Boundary terms in a cluster bound for the Hubbard model of polydendralene

An infinite chain of C2H2 units is modelled by one π orbital on each of the sites A, B (carbon). Each cell's bonds, with the far end's cell offset in brackets, are of two types:
  α: A–B, with t = 2.6
  β: A–A(1), with t = 2.2
Coordination numbers are 3 for A, and 1 for B.

  H = −Σ_bonds t T_ij + Σ_sites (U/2) q_i²,

with T_ij = Σ_σ (c†_iσ c_jσ + h.c.) and q_i = n_i − 1. Here U = 4. Energies are in eV. There is n = 1 electron per site, and e is the ground-state energy per site.

Take the cluster A0 A1 B1 A2 B2 A3, with sites numbered 1 to 6 in that order. Sites are named by position, so B1 is site B of cell 1. Which equalities between the means of equivalent operators raise its lower bound on e most, starting from equal weights?

Bounds are rounded outwards (lower ones down, upper ones up). Gaps and percentages come from the printed numbers.

Averaging a ground state over the lattice's symmetries keeps its energy and gives equivalent terms equal means. So if a cluster operator h has the same total coefficient, for each type of term, as one cell of H, then 2e = ⟨h⟩, which is at least the lowest level λ of h over all sectors of particle number and Sᶻ. Particle–hole symmetry makes a chemical potential unnecessary. A cluster's means refer to the lowest state of h, or to a mixture if there are several. The cluster has the bonds α 23 45, β 12 24 46. Equal weights give
  h = −1.3(T_23 + T_45) − (11/15)(T_12 + T_24 + T_46) + 0.5(q_1² + q_2² + q_4² + q_6²) + (q_3² + q_5²),
and e ≥ −2.3572. The largest sector has 400 states. Some of the means that should agree are (uncertified)
  q_1² 0.146, q_2² 0.406;
  T_12 0.875, T_24 0.491.

Upper bounds come from trial states. Uncorrelated sites, filled at random so as to minimize just the on-site terms, have energy 0. A Hartree–Fock state with no appreciable local spins and about equal densities on equivalent sites gives e ≤ −2.0164. Matrix-product states of bond dimension 16 and 40 give e ≤ −2.1625 and −2.1652. A gap is the distance from a lower bound to −2.1652, relative to the energy 2.1652 gained over the uncorrelated sites.

If operators F and G are equivalent in the lattice, a multiple of F − G may be added to h, and the best one forces ⟨F⟩ = ⟨G⟩. Below, operators are averaged over the permutations generated by (1 6)(2 4)(3 5). We write P_ij = c†_i↑ c†_i↓ c_j↓ c_j↑ + h.c., X_ij = Σ_σ (c†_iσ c_jσ + h.c.)(n_i,−σ − ½), Y_ij = Σ_σ (c†_iσ c_jσ + h.c.)(n_i,−σ − n_j,−σ)² and R_kij = c†_k↑ c†_k↓ (c_i↓ c_j↑ + c_j↓ c_i↑) + h.c. For the five types of operator whose means disagree most, among simple ones on up to three orbitals, imposing just the most violated relation gives
  q_2² T_45 − q_1² T_23, with mean 0.533: e ≥ −2.2294;
  T_12 − T_24, with mean 0.384: e ≥ −2.3306;
  Y_12 − Y_24, with mean 0.361: e ≥ −2.3236;
  q_2² T_46 − q_1² T_24, with mean 0.289: e ≥ −2.2399;
  q_2² − q_1², with mean 0.260: e ≥ −2.2362.
Each step below makes such trials and keeps the best, reoptimizing all coefficients. An arrow is a translation, and ~ another symmetry.
step | F | G | their sites | ⟨F⟩, ⟨G⟩ before | both after | lower bound | its rise as a share of the starting gap
1 | q_2² T_45 | q_1² T_23 | A1 A2 B2 → A0 A1 B1 | 0.662, 0.129 | 0.570 | −2.2294 | 67%
2 | T_12 | T_24 | A0 A1 → A1 A2 | 0.965, 0.493 | 0.724 | −2.1887 | 21%
3 | q_2² | q_1² | A1 → A0 | 0.381, 0.364 | 0.379 | −2.1855 | 1.7%
4 | X_13 | X_25 | A0 B1 → A1 B2 | 0.087, 0.064 | 0.067 | −2.1847 | 0.4%
5 | X_14 | X_26 | A0 A2 → A1 A3 | 0.0003, −0.025 | −0.013 | −2.1834 | 0.7%
6 | R_234 | R_213 | A1 B1 A2 ~ A1 A0 B1 | 0.271, 0.252 | 0.263 | −2.1814 | 1.0%
7 | P_24 | P_12 | A1 A2 → A0 A1 | 0.062, 0.053 | 0.057 | −2.1808 | 0.3%
8 | Y_12 | Y_24 | A0 A1 → A1 A2 | 0.438, 0.426 | 0.431 | −2.1806 | 0.1%

Steps 1, 4, 5, 6, 7 and 8 bring in operators that h did not contain. Rounded to three decimals, the final certificate adds to h
  −0.003(q_2² T_45 − q_1² T_23) + 0.465(T_12 − T_24) + 0.839(q_2² − q_1²) + 0.272(X_13 − X_25) + 0.216(X_14 − X_26) + 0.327(R_234 − R_213) + 0.362(P_24 − P_12) + 0.091(Y_12 − Y_24).
With 0, 1, 2, … electrons the lowest levels are about 4.00, 1.02, −1.61, −3.16, −4.355, −4.358, −4.361, −4.358, −4.355, −3.16, −1.61, 1.02, 4.00. The proved minimum gives e ≥ −4.3613/2 ≥ −2.1807. A separate certificate, not shown, has less rounded coefficients, and its own minimum over all particle numbers gives −2.1806.

Optimizing the weights of H's terms imposes 2 relations and gives −2.1860. Whole families, with S_i the spin at i and S_ij = ½ c†_i σ c_j + h.c. (σ being the Pauli matrices), add to that:
family | more relations | lower bound | share of that gap closed
+ X_ij | 3 | −2.1835 | 12%
+ q_k² S_i·S_j | 5 | −2.1845 | 7.2%
+ P_ij | 2 | −2.1849 | 5.3%
+ q_i q_j | 2 | −2.1851 | 4.3%
+ S_i·S_j | 2 | −2.1851 | 4.3%
+ q_k² T_ij | 3 | −2.1852 | 3.8%
+ R_kij | 2 | −2.1855 | 2.4%
+ q_k T_ij | 2 | −2.1857 | 1.4%
+ S_k·S_ij | 2 | −2.1858 | 1.0%
+ Y_ij | 1 | −2.1859 | 0.5%
+ the families on up to two orbitals together | 12 | −2.1805 | 26%
+ the families on up to three orbitals together | 26 | −2.1803 | 27%
The first eight families' largest mismatches at the optimized weights are X_13 0.101 against X_25 0.061; q_1² S_2·S_3 −0.122 against q_2² S_4·S_5 −0.129; P_25 −0.014 against P_13 −0.025; q_2 q_5 −0.014 against q_1 q_3 −0.025; S_1·S_3 0.049 against S_2·S_5 0.037; q_2² T_45 0.586 against q_1² T_23 0.572; R_234 0.263 against R_213 0.255; q_2 T_13 −0.255 against q_2 T_34 −0.263.
The family q_i² q_j², with two relations, gains next to nothing alone and has no row. The last row took 0.5 s from a warm start, and the eight chosen relations reach 99.8% of its gain over their starting point.

The gap 0.0151 of the best bound splits among the terms of H by the difference of their uncertified means:
term | coefficient per site | mean in the bound | in the best trial state | part of the gap
q_i² on A | 1 | 0.3833 | 0.3785 | −0.0048
q_i² on B | 1 | 0.3217 | 0.3288 | 0.0071
T_ij on α bonds | −1.3 | 1.6187 | 1.6533 | −0.0450
T_ij on β bonds | −1.1 | 0.7100 | 0.6574 | 0.0579
These approximate parts add up to 0.0152.

Result: −2.1803 ≤ e ≤ −2.1652 eV, a gap of 0.70%. The lower bound comes from adding the families on up to three orbitals together, by a separate certificate that is not shown. The best mean-field energy found, −2.0164, is too high by 0.1488 to 0.1639.